Bounds on the charge dispersion of a superconducting island with Josephson energy −30 cos φ − cos 3φ

A superconducting island has H = 4(n − g)² + V in units of its charging energy e²/2C, with V = −30 cos φ − cos 3φ. The phase φ has period 2π, and n = −i d/dφ counts Cooper pairs, with no cut-off. The offset charge is g. V has a local minimum of −31.0 at φ = 0; a local maximum of 31.0 at φ = π. Bound the charge dispersion, Δ, which is the ground energy at g = ½ minus that at g = 0.

Bounds, including derived ones, are rounded outwards (lower ones down, upper ones up). Percentages and the relative width of Δ's interval come from the printed numbers.

Gauging g away makes ψ periodic at g = 0 and antiperiodic at g = ½. Let E₀ be the lowest periodic level, and E₊ and E₋ the lowest even and odd antiperiodic ones, so that Δ = min(E₊, E₋) − E₀. In z = cos φ, V = −4z³ − 27z. Each of these states has the sign of a known function G, so μₜ = ∫zᵗ Gψ dφ are moments of a positive measure (Handy and Bessis). Write (H − E)Gh = GR, with primes for d/dz. Then ∫GRψ = 0 for h = zᵗ is their recursion, and their Hankel minors are nonnegative.
For E₀, with G = 1 and μ₀ = 1:
  R = (4z² − 4)h″ + 4zh′ + (−4z³ − 27z − E)h
  −4μₜ₊₃ − 27μₜ₊₁ + [4t² − E]μₜ − 4t(t − 1)μₜ₋₂ = 0
  μ₃ = −0.25E − 6.75μ₁
  μ₄ = μ₁ − 0.25Eμ₁ − 6.75μ₂
  μ₅ = (−32 + 27E + 729μ₁ + 64μ₂ − 4Eμ₂)/16
  μ₂μ₄ − μ₃² = (−E² − 54Eμ₁ − 729μ₁² + 16μ₁μ₂ − 4Eμ₁μ₂ − 108μ₂²)/16 ≥ 0
For E₊, with G = cos(φ/2) and μ₀ = 1:
  R = (4z² − 4)h″ + (8z − 4)h′ + (−4z³ − 27z + 1 − E)h
  −4μₜ₊₃ − 27μₜ₊₁ + [(2t + 1)² − E]μₜ − 4tμₜ₋₁ − 4t(t − 1)μₜ₋₂ = 0
  μ₃ = 0.25 − 0.25E − 6.75μ₁
  μ₄ = −1 + 2.25μ₁ − 0.25Eμ₁ − 6.75μ₂
  μ₅ = (−59 + 27E + 697μ₁ + 100μ₂ − 4Eμ₂)/16
  μ₂μ₄ − μ₃² = (−1 + 2E − E² + 54μ₁ − 54Eμ₁ − 16μ₂ − 729μ₁² + 36μ₁μ₂ − 4Eμ₁μ₂ − 108μ₂²)/16 ≥ 0
For E₋, with G = sin(φ/2) and μ₀ = 1:
  R = (4z² − 4)h″ + (8z + 4)h′ + (−4z³ − 27z + 1 − E)h
  −4μₜ₊₃ − 27μₜ₊₁ + [(2t + 1)² − E]μₜ + 4tμₜ₋₁ − 4t(t − 1)μₜ₋₂ = 0
  μ₃ = 0.25 − 0.25E − 6.75μ₁
  μ₄ = 1 + 2.25μ₁ − 0.25Eμ₁ − 6.75μ₂
  μ₅ = (−59 + 27E + 761μ₁ + 100μ₂ − 4Eμ₂)/16
  μ₂μ₄ − μ₃² = (−1 + 2E − E² + 54μ₁ − 54Eμ₁ + 16μ₂ − 729μ₁² + 36μ₁μ₂ − 4Eμ₁μ₂ − 108μ₂²)/16 ≥ 0

An h with R > 0 contradicts this, and so excludes E. For G = 1 and E = −21.6,
  h = −z³ − 0.8z + 0.06
  h′ = −3z² − 0.8
  h″ = −6z
  R = 4z⁶ + 30.2z⁴ − 57.84z³ + 21.6z² + 1.9z + 1.296
R is positive for −1 < z < 1, with minimum 0.25 at z ≈ 0.874. Here h changes sign at z ≈ 0.0745. Kept only where h < 0, so that hR < 0, the test function is a trial state of energy below E, so E₀ < −21.6.
For G = cos(φ/2) and E = −23.6,
  h = z³ + z² + 0.2z + 1
  h′ = 3z² + 2z + 0.2
  h″ = 6z + 2
  R = −4z⁶ − 4z⁵ − 27.8z⁴ + 41.6z³ + 31.2z² − 52.48z + 15.8
R is positive for −1 < z < 1. As h > 0 too, the local energy E + R/h exceeds E, and E₊ > −23.6 (Barta).
The table has the best bounds found as more moments are used, each with an exactly checked h. Diagonalization guides the search for E.

moments up to | E₀ | E₊ | E₋ | Δ | seconds
z⁴ | [−29.1, 0.1] | [−28.2, −12.9] | [−24.3, 15.1] | ≤ 16.2 | 0.07
z⁶ | [−23.7, −21.9] | [−23.4, −22.39] | [−10.4, −6.0] | ≤ 1.31 | 0.06
z⁸ | [−22.860, −22.779] | [−22.839, −22.801] | [−7.82, −7.59] | ≤ 0.059 | 0.08
z¹⁰ | [−22.8184, −22.8161] | [−22.81772, −22.81682] | [−7.6872, −7.6814] | ≤ 0.00158 | 0.1
z¹² | [−22.817271, −22.817228] | [−22.817228, −22.817212] | [−7.68396, −7.683852] | ≤ 0.000059 | 0.1
z¹⁶ | [−22.8172493821, −22.8172493761] | [−22.8172189893, −22.8172189874] | [−7.683899285, −7.683899271] | [0.0000303868, 0.0000303947] | 0.2

The last interval for Δ has a width of 2.6×10⁻⁴ times its midpoint. At g = ½ the ground state is even about φ = 0 in this gauge, and the first excitation energy lies in [15.1333197024, 15.1333197183].

The same method gives Δ as the capacitance is scaled, with V and the unit of energy kept. The factors 2 and 3 were not tried, as diagonalization gives too small a Δ there. The semiclassical estimate is 2ω exp(−S)/√(eπ), where ω is a well's harmonic quantum and S the action under the barrier at ω/2 above the minimum.

factor | Δ | ω | S | estimate | against the nearer bound
0.5 | [0.0035218, 0.0035245] | 24.98 | 8.140 | 0.00499 | 42% above
1 | [0.0000303868, 0.0000303947] | 17.66 | 12.634 | 3.94×10⁻⁵ | 30% above